The fourth heavy-hole miniband of a Ge/SiGe superlattice with eight layers in 19.7 nm

At zero in-plane momentum, a heavy hole's envelope u(z) has H = −(d/dz) p (d/dz) + V, with p = (38.1/m) meV nm² for a relative mass m. These model layers repeat without end:

layer | material | d (nm) | V (meV) | m
1 | Si0.3Ge0.7 | 1.5 | 210 | 0.22
2 | Ge | 3 | 0 | 0.2
3 | Si0.3Ge0.7 | 1.2 | 210 | 0.22
4 | Ge | 4 | 0 | 0.2
5 | Si0.3Ge0.7 | 2 | 210 | 0.22
6 | Ge | 3.5 | 0 | 0.2
7 | Si0.3Ge0.7 | 1.5 | 210 | 0.22
8 | Ge | 3 | 0 | 0.2

Enclose miniband 4 for all Bloch vectors, in meV.

All bounds are rounded outwards (lower ones down, upper ones up). Widths, gaps and percentages come from the printed bounds.

A free (Neumann) cut lets u jump, so it can only lower the levels. A hard (Dirichlet) one forces u = 0, and can only raise them. Neither leaves any dependence on the Bloch vector. Cutting all eight interfaces leaves boxes with levels V + p(jπ/d)², from j = 0 if free and j = 1 if hard. Here p ≈ 173.182, 190.50, 173.182, 190.50, 173.182, 190.50, 173.182, 190.50 and pπ²/d² ≈ 759.66, 208.91, 1187.0, 117.51, 427.31, 153.48, 759.66, 208.91. Rounded outwards, the free levels start 0, 0, 0, 0, 117 and the hard ones 118, 154, 209, 209, 471.

Cutting through the middles of layers 1, 3, 5 and 7 leaves four wells.

between layers | lowest free levels ≥ | lowest hard levels ≤
1 and 3 | 50.0, 209.4 | 103.8, 414.5
3 and 5 | 38.8, 154.9 | 64.9, 258.2
5 and 7 | 47.6, 180.4 | 75.7, 300.2
7 and 1 | 52.8, 209.4 | 99.1, 394.6

Sorted, these put miniband 4 in [52.8, 103.8] and miniband 5 above 154.9, which proves a gap between them.

Each level is certified by a count. A layer's solution with end values u and w gives ⟨H − E⟩ = a(u² + w²) − 2buw, where q = √(|E − V|/p), a = pq cot qd and b = pq/sin qd (hyperbolic if E < V). Adding these forms gives an exact Schur complement, a cyclic matrix in which neighbouring interfaces couple by −b (the last by +b if u is antiperiodic). So the levels below E number Σ ⌊qd/π⌋, over layers with E > V, plus that matrix's negative pivots (Wittrick–Williams).

By Floquet theory the bottom of miniband 4 is the fourth antiperiodic level. At E = 86, with p and q unrounded in the later columns:

layer | E − V | q | qd | a | b
1 | −124 | 0.8462 | 1.269 | 171.68 | 89.43
2 | 86 | 0.6719 | 2.016 | −61.02 | 141.80
3 | −124 | 0.8462 | 1.015 | 190.81 | 122.21
4 | 86 | 0.6719 | 2.688 | −262.28 | 291.85
5 | −124 | 0.8462 | 1.692 | 156.82 | 55.85
6 | 86 | 0.6719 | 2.352 | −126.83 | 180.19
7 | −124 | 0.8462 | 1.269 | 171.68 | 89.43
8 | 86 | 0.6719 | 2.016 | −61.02 | 141.80

From the interface before layer 1, the diagonal is 110.66, 110.66, 129.79, −71.47, −105.46, 29.99, 44.85, 110.66 and the corner entry 141.80. These rounded entries have pivots 111, 38.4, −394, −33.6, 2432, 28.7, −1086, 0.63, of the same signs as the exact ones, so the count is 0 + 3 = 3 and the bottom is above 86.

The top of miniband 4 is the fourth periodic level. At E = 89.3:

layer | E − V | q | qd | a | b
1 | −120.7 | 0.8348 | 1.252 | 170.31 | 90.01
2 | 89.3 | 0.6847 | 2.054 | −68.43 | 147.29
3 | −120.7 | 0.8348 | 1.002 | 189.65 | 122.73
4 | 89.3 | 0.6847 | 2.739 | −305.99 | 332.63
5 | −120.7 | 0.8348 | 1.670 | 155.21 | 56.45
6 | 89.3 | 0.6847 | 2.396 | −141.34 | 192.33
7 | −120.7 | 0.8348 | 1.252 | 170.31 | 90.01
8 | 89.3 | 0.6847 | 2.054 | −68.43 | 147.29

From the interface before layer 1, the diagonal is 101.88, 101.88, 121.22, −116.34, −150.78, 13.87, 28.97, 101.88 and the corner entry −147.29. These rounded entries have pivots 102, 22.4, −849, −98.6, 971, 10.6, −3464, −1.4, of the same signs as the exact ones, so the count is 0 + 4 = 4 and the top is below 89.3.

Bisecting on the same count gives the levels for each choice of cut:

cut at | bottom ≥ | top ≤ | excess over the last row's width | time
every interface | 0 | 209 | 6472% | –
every barrier | 52.8 | 103.8 | 1504% | 0.5 s
middle of layer 1 only | 71.5 | 89.3 | 460% | 0.1 s on average
middle of layer 2 only | 80.1 | 173.9 | 2850% | –
middle of layer 3 only | 81.2 | 96.5 | 381% | –
middle of layer 4 only | 71 | 177 | 3233% | –
middle of layer 5 only | 86.04 | 89.25 | 0.94% | –
middle of layer 6 only | 71 | 176 | 3202% | –
middle of layer 7 only | 81.2 | 93.4 | 284% | –
middle of layer 8 only | 81.5 | 178.2 | 2941% | –
no cut | 86.04 | 89.22 | – | 0.1 s

With no cut, the bottom is also at most 86.05 and the top at least 89.21, so the width lies in [3.16, 3.18]. Miniband 3 ends in [71.38, 71.39], so the gap below lies in [14.65, 14.67]. Miniband 5 starts in [178.14, 178.15], so the gap above lies in [88.92, 88.94].